A one-dimensional cluster A₂BC with contact forces

The real line holds two bosons A of mass 2, one particle B of mass 1 and a fixed centre C. H = Σpᵢ²/2mᵢ + Σgᵢⱼδ(xᵢ − xⱼ) over six pairs (ħ = 1), where g(AA) = −1, g(AB) = −1, g(AC) = −1 and g(BC) = −4. Is A₂BC stable, and where is the bottom E of its spectrum?

Decimal bounds, including those on the margin of stability, are rounded outwards (lower ones down, upper ones up). Percentages come from the printed bounds.

A pair of reduced mass μ has the cusp exp(−κ|x|), with κ = −μg: κ(AA) = 1 × 1 = 1, κ(AB) = 1 × 2/3 = 2/3, κ(AC) = 1 × 2 = 2 and κ(BC) = 4 × 1 = 4. So A₂ is bound at −½ × 1 × 1 = −1/2, AB is bound at −½ × 2/3 × 1 = −1/3, AC is bound at −½ × 2 × 1 = −1 and BC is bound at −½ × 4 × 4 = −8.

Share each particle's kinetic energy equally among its attractive pairs (three for A, three for B), which then have reduced masses μ(AA) = 3, μ(AB) = 2, μ(AC) = 6 and μ(BC) = 3. That gives E ≥ −Σμg²/2 = −67/2 = −33.5000.

Barta: E is at least the least Hψ/ψ of any positive ψ. The product ψ of the six cusps cancels every δ, and decays in each gap at the rate a = Σκ of the pairs spanning it. With vᵢ = −∂ᵢ ln ψ/mᵢ, the six orderings up to reflection have
ordering | a | v | Hψ/ψ = −Σ½mv² | probability, rounded to sum to 1
AABC | 11/3, 16/3, 8 | −11/6, −5/6, −8/3, 0 | −121/36 − 25/36 − 32/9 = −137/18 | 0.1604
AACB | 11/3, 16/3, 16/3 | −11/6, −5/6, 0, 16/3 | −121/36 − 25/36 − 128/9 = −329/18 | 0.2406
ABAC | 11/3, 23/3, 8 | −11/6, −4, −1/6, 0 | −121/36 − 8 − 1/36 = −205/18 | 0.1116
ABCA | 11/3, 23/3, 11/3 | −11/6, −4, 0, 11/6 | −121/36 − 8 − 121/36 = −265/18 | 0.2434
ACAB | 11/3, 23/3, 16/3 | −11/6, 0, 7/6, 16/3 | −121/36 − 49/36 − 128/9 = −341/18 | 0.1673
BAAC | 16/3, 23/3, 8 | −16/3, −7/6, −1/6, 0 | −128/9 − 49/36 − 1/36 = −281/18 | 0.0767
The least value, in ACAB, proves E ≥ −341/18 ≥ −18.9445. The probabilities go as 1/Πa, and averaging with their unrounded values gives E ≤ −280921/18930 ≤ −14.8399.

The v need not be a gradient. Squaring ∂ᵢ + mᵢvᵢ proves E ≥ −max Σ½mv² whenever the separation speeds of two neighbours, before and after their exchange, add up to at least −2g: 2 for AA, 2 for AB, 2 for AC and 8 for BC. The centre C keeps v = 0. The optimum rounds to this, with v reversed and negated in mirror images.
ordering | v | Σ½mv²
AABC | −2.58, −1.58, −3.49, 0 | 15.24285
AACB | −2.02, −1.02, 0, 4.51 | 15.29085
ABAC | −2.48, −4.24, −0.33, 0 | 15.2481
ABCA | −2.13, −4, 0, 1.67 | 15.3258
ACAB | −1.61, 0, 0.98, 4.85 | 15.31375
BAAC | −5.15, −1.39, −0.39, 0 | 15.34545
In ABCA, for instance, AB has −1.87 + 3.87 = 2 with BACA, BC has 4 + 4 = 8 with ACBA and CA has 1.67 + 0.33 = 2 with ABAC. Hence E ≥ −15.34545.

For an upper bound, let the rate in a gap depend freely on the two groups that it separates: a = 3.9 for A–ABC, 4.9 for B–A₂C, 9.2 for C–A₂B, 6 for A₂–BC and 7.8 for AB–AC.
ordering | probability, rounded to sum to 1 | v | Σ½mv² | contacts Σga
AABC | 0.1330 | −1.95, −1.05, −3.2, 0 | 10.03 | −3.9 − 6 − 36.8 = −46.7
AACB | 0.2498 | −1.95, −1.05, 0, 4.9 | 16.91 | −3.9 − 6 − 19.6 = −29.5
ABAC | 0.1023 | −1.95, −3.9, −0.7, 0 | 11.90 | −3.9 − 7.8 − 9.2 = −20.9
ABCA | 0.2414 | −1.95, −3.9, 0, 1.95 | 15.21 | −3.9 − 31.2 − 3.9 = −39
ACAB | 0.1921 | −1.95, 0, 1.45, 4.9 | 17.91 | −3.9 − 7.8 − 4.9 = −16.6
BAAC | 0.0814 | −4.9, −1.45, −0.7, 0 | 14.60 | −4.9 − 7.8 − 9.2 = −21.9
The unrounded entries give E ≤ −15.0290, and sums of 3, 8 and 24 such functions, with identical particles told apart and then symmetrized, give −15.0680, −15.1185 and −15.1386 (0.82 s).

Against E ≤ −15.1386, relative gaps are 121% for shared kinetic energy, 25% for Barta and 1.1% for the unrounded v, whose bound is −15.3013 (10 ms). Uncertified, the optimum's multipliers (and the trial state) give probability 0.257 (0.256) to ABCA, 0.251 (0.248) to AACB and 0.226 (0.204) to ACAB, the trial state's three likeliest orderings, while ⟨δ⟩ is 2.18 (2.14) for AA, 2.32 (2.20) for AB, 3.12 (3.15) for AC and 4.39 (4.35) for BC.

The same bound on the fragments gives thresholds of at least −10.7242 for A + ABC, −17/2 for A₂ + BC, at least −3.3800 for B + A₂C, at least −1.5496 for C + A₂B and −4/3 for AB + AC. So A₂BC is stable, by at least 4.4144, or about 29% of |E|.